Bounds on ground-state correlations in the spinless t–V model on a two-dimensional net with pentagons, 8-rings and four sites per cell at n = 3/4

Spinless fermions move on an infinite two-dimensional lattice with sites A, B, C and D in each cell. Each cell's bonds, with the far end's cell offset in brackets, are of four types:
  α: A–C, C–A(1,1)
  β: B–C
  γ: C–D, C–D(1,0)
  δ: B–B(1,0)
Coordination numbers are 2 for A and D, 3 for B, and 5 for C.

  H = Σ_bonds [−t T_ij + V n_i n_j],

with T_ij = c†_i c_j + h.c. and n_i = c†_i c_i. Here t = 1 and V = 1. There are n = 3/4 fermions per site, or 3 per cell, and e is the ground-state energy per site. What can be proved about ⟨n(B00) n(C00)⟩ and ⟨n(B00)⟩ and about other local means, in any ground state averaged over the translations and point symmetries of H? Sites are named by position, so B10 is site B of cell (1,0).

Bounds and proved ranges are rounded outwards (lower ends down, upper ends up). Percentages and ratios come from the printed numbers.

The state's expectation values (moments) have the given density, and obey four more kinds of constraint. Minimizing and maximizing a mean over all symmetric moments that do so is a semidefinite program, whose dual certifies the range.

Positivity: ⟨O†O⟩ ≥ 0 for every O on one bond, and for all linear combinations of the following. Operators are taken from windows: those of radius 0 to 3, counted in bonds, around the sites B00 B10 hold 2, 6, 17 and 31 sites. The largest supplies c_i. That of radius 2 supplies n_i; c†_i c_j; c_i c_j; ñ_i c_j. Here a pair i, j is a bond; ñ_i = n_i − ½. Adjoints are included. These involve 593 moments and give e ≥ −0.05279.

Energy: a ground state lies below every trial state. Uncorrelated sites, filled at random, have energy 0.84375. A Hartree–Fock state with about equal densities on equivalent sites gives e ≤ −0.04346. Separate strips holding 11/12 of the bonds, in matrix-product states of bond dimension 50, give e ≤ −0.02522. So the moments' energy is held below −0.04346.

Stationarity: ⟨[H, O]⟩ = 0 for every number-conserving O. A search among O of low degree gave 15 independent equations with no new moments, raising the bound to −0.05255. Examples follow.
O = c†_i c_j − h.c., with i = C11, j = A11, gives after merging equivalent terms
  −2⟨n(A11)⟩ + 2⟨n(C11)⟩ − ⟨T(A11,B11)⟩ − 2⟨T(A11,D11)⟩ − ⟨T(A11,A22)⟩ + ⟨T(C00,C11)⟩ + ⟨n(B11) T(A11,C11)⟩ + 2⟨n(D11) T(A11,C11)⟩ + ⟨n(A11) T(C11,A22)⟩ − ⟨n(C00) T(A11,C11)⟩ = 0.
Without stationarity, the moments found at the lowest and highest ⟨n(B00) n(C00)⟩ make it −0.46 and 0.26.
O = c†_i c_j − h.c., with i = D10, j = C10, gives after merging equivalent terms
  −2⟨n(C10)⟩ + 2⟨n(D10)⟩ + 2⟨T(A10,D10)⟩ + ⟨T(B10,D10)⟩ + ⟨T(D10,D20)⟩ − ⟨T(C00,C10)⟩ − 2⟨n(A10) T(C10,D10)⟩ − ⟨n(B10) T(C10,D10)⟩ − ⟨n(D10) T(C10,D20)⟩ + ⟨n(C00) T(C10,D10)⟩ = 0.
Without stationarity, the moments found at the lowest and highest ⟨n(B00) n(C00)⟩ make it 0.37 and −0.36.
O = c†_i c_j − h.c., with i = C00, j = B00, gives after merging equivalent terms
  −2⟨n(B00)⟩ + 2⟨n(C00)⟩ − 2⟨T(A00,B00)⟩ − 2⟨T(B00,D00)⟩ + 2⟨T(C00,B10)⟩ + 2⟨n(A00) T(B00,C00)⟩ + 2⟨n(D00) T(B00,C00)⟩ − 2⟨n(B10) T(B00,C00)⟩ = 0.

Stability: the state is a ground state of H − μN for some chemical potential μ, so ⟨O†[H − μN, O]⟩ ≥ 0. This is imposed for linear combinations of one-site operators from the window of radius 2. Since μ is unknown, they have to conserve N. For Hermitian O it is the sum rule ⟨[O, [H, O]]⟩ ≥ 0:
  O = n(B00) gives ⟨T(B00,C00)⟩ + 2⟨T(B00,B10)⟩ ≥ 0.

The table has the proved ranges as constraints are added, and then as some are weakened again.
constraints | ⟨n(B00) n(C00)⟩ | ⟨n(B00)⟩ | seconds
single bonds and energy | 0.001 to 0.579 | 0.429 to 1.000 | 0.1
positivity and energy | 0.096 to 0.219 | 0.784 to 0.926 | 3
+ stationarity | 0.133 to 0.194 | 0.823 to 0.896 | 2
+ stability | 0.133 to 0.194 | 0.823 to 0.896 | 3
no energy ceiling | 0.041 to 1.000 | 0.151 to 1.000 | 2
no energy ceiling and no stability | 0.029 to 1.000 | 0.094 to 1.000 | 2
For ⟨n(B00) n(C00)⟩, stationarity narrows the range by 50%. With no ceiling it is 16 times as wide. For ⟨n(B00)⟩, stationarity narrows the range by 49%. With no ceiling it is 12 times as wide, and there stability cuts 6.3% of the range.

With all constraints, the proved ranges are these, beside uncertified values.
mean | bonds apart | proved range | best trial state
⟨n(B00)⟩ | 0 | 0.823 to 0.896 | 0.875
⟨n(A00)⟩ | 0 | 0.905 to 0.948 | 0.940
⟨n(D00)⟩ | 0 | 0.917 to 0.944 | 0.933
⟨n(C00)⟩ | 0 | 0.241 to 0.320 | 0.252
⟨T(C00,D00)⟩ | 1 | 0.282 to 0.338 | 0.323
⟨T(B00,B10)⟩ | 1 | 0.088 to 0.236 | 0.129
⟨T(B00,C00)⟩ | 1 | 0.447 to 0.580 | 0.555
⟨T(A00,C00)⟩ | 1 | 0.273 to 0.371 | 0.298
⟨T(D00,D10)⟩ | 2 | −0.098 to −0.028 | −0.065
⟨T(B00,B20)⟩ | 2 | −0.163 to 0.032 | −0.045
⟨n(B00) n(C00)⟩ | 1 | 0.133 to 0.194 | 0.143
⟨n(B00) n(B10)⟩ | 1 | 0.649 to 0.800 | 0.762
⟨n(C00) n(D00)⟩ | 1 | 0.194 to 0.275 | 0.209
⟨n(A00) n(C00)⟩ | 1 | 0.183 to 0.253 | 0.215
⟨n(B00) n(C10)⟩ | 2 | 0.195 to 0.288 | 0.215
⟨n(A00) n(A11)⟩ | 2 | 0.813 to 0.921 | 0.883

The ranges prove, for instance, ⟨n(B00)⟩ > ⟨n(C00)⟩, ⟨n(A00)⟩ > ⟨n(B00)⟩, ⟨n(A00)⟩ > ⟨n(C00)⟩ and ⟨n(D00)⟩ > ⟨n(B00)⟩. The energy itself is known to 1.0% of the 0.88721 gained over the uncorrelated sites: −0.05255 ≤ e ≤ −0.04346.